Three strictly correlated electrons in a dot of 11 squares

In the continuous plane, the density ρ is constant on unit squares, listed with their lowest corners: A (1,0) 0.65, B (0,1) 0.55, C (1,1) 0.35, D (2,1) 0.25, E (0,2) 0.3, F (1,2) 0.2, G (2,2) 0.15, H (3,2) 0.1, J (0,3) 0.2, K (1,3) 0.15, L (2,3) 0.1. Pairs at distance d repel with w = 1/d. V is the least mean repulsion of any plan, a joint distribution of the 3 positions with density ρ.

Bounds on V are rounded outwards (lower ones down, upper ones up). Gaps come from the printed numbers.

With ∫rρ = (4.15, 5.5) and ∫r²ρ = 21.100, the mean d² of a pair is at most (21.100 − 47.473/3) ≈ 5.276, which would need a fixed centre of mass. As w is falling and convex in d², V ≥ 1.306.

A plan on cell centres becomes a continuous one, with the same distances, when all particles slide together across their cells. This one gives V ≤ 1.638:
probability | cells | d² | repulsion, rounded
0.2 | ABF | 2, 4, 2 | 0.707 + 0.500 + 0.707 = 1.914
0.05 | ABG | 2, 5, 5 | 0.707 + 0.447 + 0.447 = 1.601
0.05 | ABK | 2, 9, 5 | 0.707 + 0.333 + 0.447 = 1.487
0.15 | ACJ | 1, 10, 5 | 1.000 + 0.316 + 0.447 = 1.763
0.1 | ADE | 2, 5, 5 | 0.707 + 0.447 + 0.447 = 1.601
0.1 | AEG | 5, 5, 4 | 0.447 + 0.447 + 0.500 = 1.394
0.1 | BCL | 1, 8, 5 | 1.000 + 0.354 + 0.447 = 1.801
0.05 | BDJ | 4, 4, 8 | 0.500 + 0.500 + 0.354 = 1.354
0.1 | BDK | 4, 5, 5 | 0.500 + 0.447 + 0.447 = 1.394
0.1 | CEH | 2, 5, 9 | 0.707 + 0.447 + 0.333 = 1.487

For a lower bound, take any plan and round each coordinate up or down at random, independently and without bias, to a mesh of spacing h. That adds a variance of h²/6 on average, so if w″ ≤ κ the repulsion rises by at most κh²/6 for each pair and axis, or κh² in all. Lowering 1/d to (3c² − d²)/(2c³) for d < c makes κ = 2/c³. Whatever the plan, each cell's weight goes equally to its corners, giving node occupations m. So for any potential u on the nodes, the rounded plan costs at least the mesh bound, Σmu + min(repulsion − Σu), minimized over all their configurations. For h = 1 and c = 2.3, with an optimal u rounded:
y = 0, x = 1, 2: m = 0.1625, 0.1625; u = 0.317, 0.271
y = 1, x = 0, 1, 2, 3: m = 0.1375, 0.3875, 0.3125, 0.0625; u = 0.388, 0.547, 0.512, 0.271
y = 2, x = 0, 1, 2, 3, 4: m = 0.2125, 0.35, 0.2375, 0.125, 0.025; u = 0.434, 0.617, 0.558, 0.328, 0.044
y = 3, x = 0, 1, 2, 3, 4: m = 0.125, 0.2125, 0.15, 0.0875, 0.025; u = 0.293, 0.434, 0.388, 0.207, 0
y = 4, x = 0, 1, 2, 3: m = 0.05, 0.0875, 0.0625, 0.025; u = 0.094, 0.16, 0.146, 0.037
Rounded down, Σmu is 1.2545 and the minimum is 0.0403, with particles at (1, 1), (1, 2) and (3, 3).

Finer meshes, with upper bounds from sliding plans across cells of side h (the best of which stands for V in gap/V), give
h | nodes | c | mesh bound | κh², rounded up | V ≥ | V ≤ | gap/V | time
1 | 20 | 2.3 | 1.294 | 0.165 | 1.129 | 1.638 | 35% | 0.02 s
1/2 | 61 | 1.9 | 1.399 | 0.073 | 1.326 | 1.491 | 11% | 0.08 s
1/3 | 124 | 1.8 | 1.423 | 0.039 | 1.384 | 1.478 | 6.4% | 0.3 s
1/4 | 209 | 1.7 | 1.438 | 0.026 | 1.412 | 1.471 | 4.0% | 1 s
1/6 | 445 | 1.7 | 1.441 | 0.012 | 1.429 | 1.468 | 2.7% | 11 s

Averages over the finest plan (uncertified):
one electron in | the others' centre | nearest neighbour
A, around (1.5, 0.5) | (1.4, 2.4) | 1.7
B, around (0.5, 1.5) | (1.8, 2.0) | 1.7
C, around (1.5, 1.5) | (1.2, 2.1) | 1.6
D, around (2.5, 1.5) | (0.8, 2.1) | 1.8
E, around (0.5, 2.5) | (2.0, 1.5) | 1.8
F, around (1.5, 2.5) | (1.3, 1.2) | 1.7
G, around (2.5, 2.5) | (1.0, 1.3) | 2.0
H, around (3.5, 2.5) | (1.0, 1.6) | 2.5
J, around (0.5, 3.5) | (1.5, 1.2) | 2.1
K, around (1.5, 3.5) | (1.2, 1.2) | 2.2
L, around (2.5, 3.5) | (1.1, 1.3) | 2.4